Ground-state bootstrap of two coupled Kerr oscillators with two-photon driving

Bosonic modes a and b have, with no cut-off on the number of quanta,
  H = a†²a² − a†a + 2b†²b² − 4b†b − (b†² + b²) − 0.25(a†b + b†a).
Bound its lowest eigenvalue E₀ on both sides.

Bounds, including derived ones, are rounded outwards (lower ones down, upper ones up). Widths and growth factors come from the printed numbers.

Means are taken in a ground state, averaged over (a, b) → (−a, −b) and complex conjugation, so they are real. The equations of motion are
  [a, H] = 2a†a² − a − 0.25b
  [b, H] = 4b†b² − 0.25a − 2b† − 4b
Stationarity, ⟨[O, H]⟩ = 0, gives
  O = a²: 4⟨a†a³⟩ − 0.5⟨ab⟩ = 0
  O = a†b: −2⟨a†b†a²⟩ + 4⟨b†²ab⟩ − 0.25⟨a†a⟩ − 2⟨ab⟩ − 3⟨b†a⟩ + 0.25⟨b†b⟩ = 0
  O = ab: 2⟨a†a²b⟩ + 4⟨b†ab²⟩ − 0.25⟨a²⟩ − 5⟨ab⟩ − 2⟨b†a⟩ − 0.25⟨b²⟩ = 0
  O = b²: 8⟨b†b³⟩ − 0.5⟨ab⟩ − 4⟨b²⟩ − 4⟨b†b⟩ − 2 = 0
No operator lowers the ground energy, so ⟨O†[H, O]⟩ ≥ 0:
  O = a: −2⟨a†²a²⟩ + ⟨a†a⟩ + 0.25⟨b†a⟩ ≥ 0
  O = a†: 2⟨a†²a²⟩ + 3⟨a†a⟩ − 0.25⟨b†a⟩ − 1 ≥ 0
  O = b: −4⟨b†²b²⟩ + 0.25⟨b†a⟩ + 2⟨b²⟩ + 4⟨b†b⟩ ≥ 0
  O = b†: 4⟨b†²b²⟩ − 0.25⟨b†a⟩ − 2⟨b²⟩ + 4⟨b†b⟩ − 4 ≥ 0
  O = a†a: 0.25⟨b†a⟩ ≥ 0
  O = a†b: 2⟨a†²b†a²b⟩ − 4⟨a†b†²ab²⟩ + 0.25⟨a†b†a²⟩ + 2⟨a†ab²⟩ + 7⟨a†b†ab⟩ − 0.25⟨b†²ab⟩ − 4⟨b†²b²⟩ + 0.25⟨b†a⟩ + 2⟨b²⟩ + 3⟨b†b⟩ ≥ 0

For a short certificate, H equals −7.7 + Σ v†Gv, where the positive pivots of G's Gaussian elimination show that it is a sum of squares:
  v = (b², b†b, a†a, b†², 1), G = [0.2897, 0.285, 0, 0, −0.881; 0.285, 1.65, 0, −0.285, −3.0461; 0, 0, 1, 0, −1.16; 0, −0.285, 0, 0.0603, 0.451; −0.881, −3.0461, −1.16, 0.451, 7.5794], pivots ≈ 0.29, 1.4, 1.0, 0.0010, 0.080
    v†Gv = a†²a² + 2b†²b² − 1.32a†a − (b†² + b²) − 4.201b†b + 7.7
  v = (b, a), G = [0.201, −0.25; −0.25, 0.32], pivots ≈ 0.20, 0.0091
    v†Gv = 0.32a†a − 0.25(a†b + b†a) + 0.201b†b
So E₀ ≥ −7.7.

By themselves, squares O†O with O above degree 2 add nothing, since their leading terms can't cancel. They count in the rows that impose both ⟨O†O⟩ ≥ 0 and ⟨O†[H, O]⟩ ≥ 0. The table has the least and greatest ⟨H⟩ that the constraints allow, for all O up to a degree, from exactly checked semidefinite duals. The width between them is relative to 1.38, the best upper bound's gain over the best coherent state, whose energy is about −5.226.

constraints | free moments | lower | upper | width | seconds
squares only | 25 | −7.09 | none | — | 0.04
both, degree 2 | 35 | −7.02 | −1.72 | 3.8 | 0.1
both, degree 3 | 76 | −6.89 | −5.91 | 0.71 | 0.7
both, degree 4 | 138 | −6.60236617 | −6.565 | 0.027 | 7

A trial state with 30 oscillator states a mode gives E₀ ≤ −6.60236616. With constraints left out at degree 4, and a looser tolerance that alone can cost up to 2×10⁻⁸, each bound's distance from the opposite end of the best interval, [−6.60236617, −6.60236616], grows by the factor in brackets:

restriction | lower | upper
O above degree 2 only annihilates | −6.89 (×2.9×10⁷) | −4.44 (×58)
O above degree 2 has at most one creation operator | −6.6079 (×5.5×10⁵) | −6.32 (×7.6)
no O above degree 2 mixes modes | −6.625 (×2.3×10⁶) | −6.06 (×15)
⟨O†[H, O]⟩ ≥ 0 only to degree 3, stationarity kept | −6.60236618 (×2.0) | −6.550 (×1.4)
⟨O†O⟩ only to degree 3 | −6.83 (×2.3×10⁷) | −6.37 (×6.2)

With ⟨H⟩ at most the trial state's energy, the constraints bound other means, beside uncertified values.

mean of | certified at degree 4 | an optimum with squares only
a†a | [1.10584, 1.10586] | 1.06
b†b | [1.94454, 1.94455] | 1.82
a†²a² | [0.28660, 0.28661] | 0.15
a†² + a² | [0.37190, 0.37192] | 0.21
a†b + b†a | [1.87084, 1.87085] | 1.38
a†b† + ab | [1.49055, 1.49056] | 1.20
a†b†ab | [2.08133, 2.08134] | 1.91

The best coherent state, rounded to a = 0.8 and b = 1.2, gives E₀ ≤ −5.203. On the Fock states |1, 0⟩, |1, 2⟩, |1, 4⟩, |2, 1⟩, |2, 3⟩,
  H = [−1, −√2, 0, 0, 0; −√2, −5, −2√3, −0.5, 0; 0, −2√3, 7, 0, −0.5√2; 0, −0.5, 0, −4, −√6; 0, 0, −0.5√2, −√6, 0],
and the vector (0.26, 1, 0.27, 0.37, 0.17) gives E₀ ≤ −6.47. The ratio ⟨a†²a²⟩/⟨a†a⟩² is in [0.2343, 0.2344], so the number distribution is narrower than Poisson's. The covariance of a†a and b†b is negative, in [−0.06908, −0.06901].